Closed-walk bounds for the Γ-matrix Kitaev model on a bond-depleted checkerboard lattice, K = (3, 1)

Spins 3/2, each with five anticommuting Hermitian matrices Γ that square to 1, sit on an infinite checkerboard lattice with 1/2 of its bonds removed. Its 2D cell has four sites (A1, A2, B1, B2), and B1(−1,−1) is B1 shifted by (−1,−1) cells. Each cell's six bonds form two symmetry classes:
class 1, K₁ = 3: A1–B1, A1–B1(−1,−1), A2–B2, A2–B2(1,−1) (making chains)
class 2, K₂ = 1: A1–A2, A1–A2(0,1) (making chains)
A site uses a different Γ for each of its bonds in H = Σ K ΓᵢΓⱼ. Bound the ground-state energy per site, e, without assuming a flux sector.

Bounds are rounded outwards (lower ones down, upper ones up). Gaps come from the printed bounds.

Kitaev's mapping turns H into free Majorana fermions with conserved bond signs uᵢⱼ = −uⱼᵢ = ±1. For the best signs, e = −⟨|ε|⟩/2, averaged over the eigenvalues ε of Mᵢⱼ = iKuᵢⱼ. Row sums show |ε| ≤ 8. The moments μₙ = ⟨εⁿ⟩ count closed walks, and odd loops cancel against their reverses. Let w₁, w₂, w₃ be the mean product of iu around these loops, from −1 (π flux) to 1:
w₁: A1–B1–A1(1,1)–A2(1,1)–A1(1,0)–A2(1,0)–B2(1,0)–A2(0,1), two octagons a cell
w₂: A1–A2–B2(1,−1)–A2(1,−1)–A1(1,−1)–A2(1,0)–B2(1,0)–A2(0,1), two octagons a cell
w₃: A1–A2–B2(1,−1)–A2(1,−1)–A1(1,−1)–A2(1,0)–A1(1,0)–A2(1,1)–A1(1,1)–B1, two decagons a cell
With ΣK² = 20 at A1 and 18 at B1,
  μ₂ = 19
  μ₄ = 561
  μ₆ = 18802
  μ₈ = 671993 + 648w₁ + 648w₂
  μ₁₀ = 24998814 + 93960w₁ + 93960w₂ + 810w₃
  μ₁₂ = 956165610 + 8565264w₁ + 8565264w₂ + 149688w₃ + 473364v
where −1 ≤ v ≤ 1 averages the 14 further loops a cell that 12 steps can trace.

Cauchy–Schwarz gives e ≥ −√μ₂/2 ≥ −2.1795. An even polynomial that touches t = |ε| from above at 3 and 6 uses more:
  32076 + 6075t² − 108t⁴ + t⁶ − 26244t = (t − 3)²(t − 6)²(99 + 18t + t²) ≥ 0.
Averaging gives 26244⟨|ε|⟩ ≤ 105715 for any flux. So e ≥ −105715/52488 > −2.0141.

For a trial sector, take u = 1 along each bond as listed, but −1 on A1–B1, A2(0,1)–B2(1,0) and A1(0,1)–A2(0,2), repeated by (1,1) and (1,−1). Then w₁ = 0, w₂ = −1 and w₃ = 0, and this sector has μ₄ = 561 and μ₆ = 18802. Hölder's inequality gives e ≤ −√(μ₂³/μ₄)/2 ≤ −1.7483, and polynomials under |ε| of degree 8, 12, 16 and 60 give −1.8762, −1.9127, −1.9266 and −1.9470. An uncertified band sum is −1.9492.

Any even polynomial above |ε| on [0, 8] bounds e from below once every loop is given its worst flux. A linear program picks one of each degree, and Sturm's theorem checks it. The last two columns describe the uncertified optimum, and like the gap they use the loop relations.
degree | loop types | e ≥ | with loop relations | relative gap to −1.9470 | touches at t | w₁, w₂, w₃
2 | 0 | −2.1795 | −2.1795 | 12% | 4.4 | –
4 | 0 | −2.0957 | −2.0957 | 7.6% | 3.8, 8.0 | –
6 | 0 | −2.0086 | −2.0086 | 3.2% | 2.5, 5.9 | –
8 | 2 | −1.9976 | −1.9973 | 2.6% | 2.3, 5.7, 8.0 | 0, −1
10 | 3 | −1.9773 | −1.9773 | 1.6% | 1.7, 4.7, 6.3 | 1, 1, 1
12 | 9 | −1.9737 | −1.9732 | 1.3% | 1.6, 4.4, 6.2, 8.0 | 0.5, 0, −0.5
14 | 23 | −1.9656 | −1.9654 | 0.95% | 1.3, 3.8, 5.6, 6.5 | 0.51, 0.01, 0.51
16 | 58 | −1.9639 | −1.9637 | 0.86% | 1.2, 3.6, 5.4, 6.4, 8.0 | 0.2, 0.2, 0.6
18 | 171 | −1.9614 | −1.9604 | 0.69% | 1.1, 3.1, 4.8, 6.0, 6.6 | −0.08, −0.08, 0.46
Two loops of type 1 merge into one of type 2, whose sign is their product. That relation requires −2w₁ − w₂ ≤ 1. Without the relations, the optimum at degree 8 has w₁ = −1 and w₂ = −1, which makes the left side 3.

The best lower bound is the table's entry for degree 18 with loop relations, from a separate polynomial that isn't printed. So −1.9604 ≤ e ≤ −1.9470. The 0.0134 between the bounds is too wide for this energy argument to fix the sign of w₁, w₂ or w₃.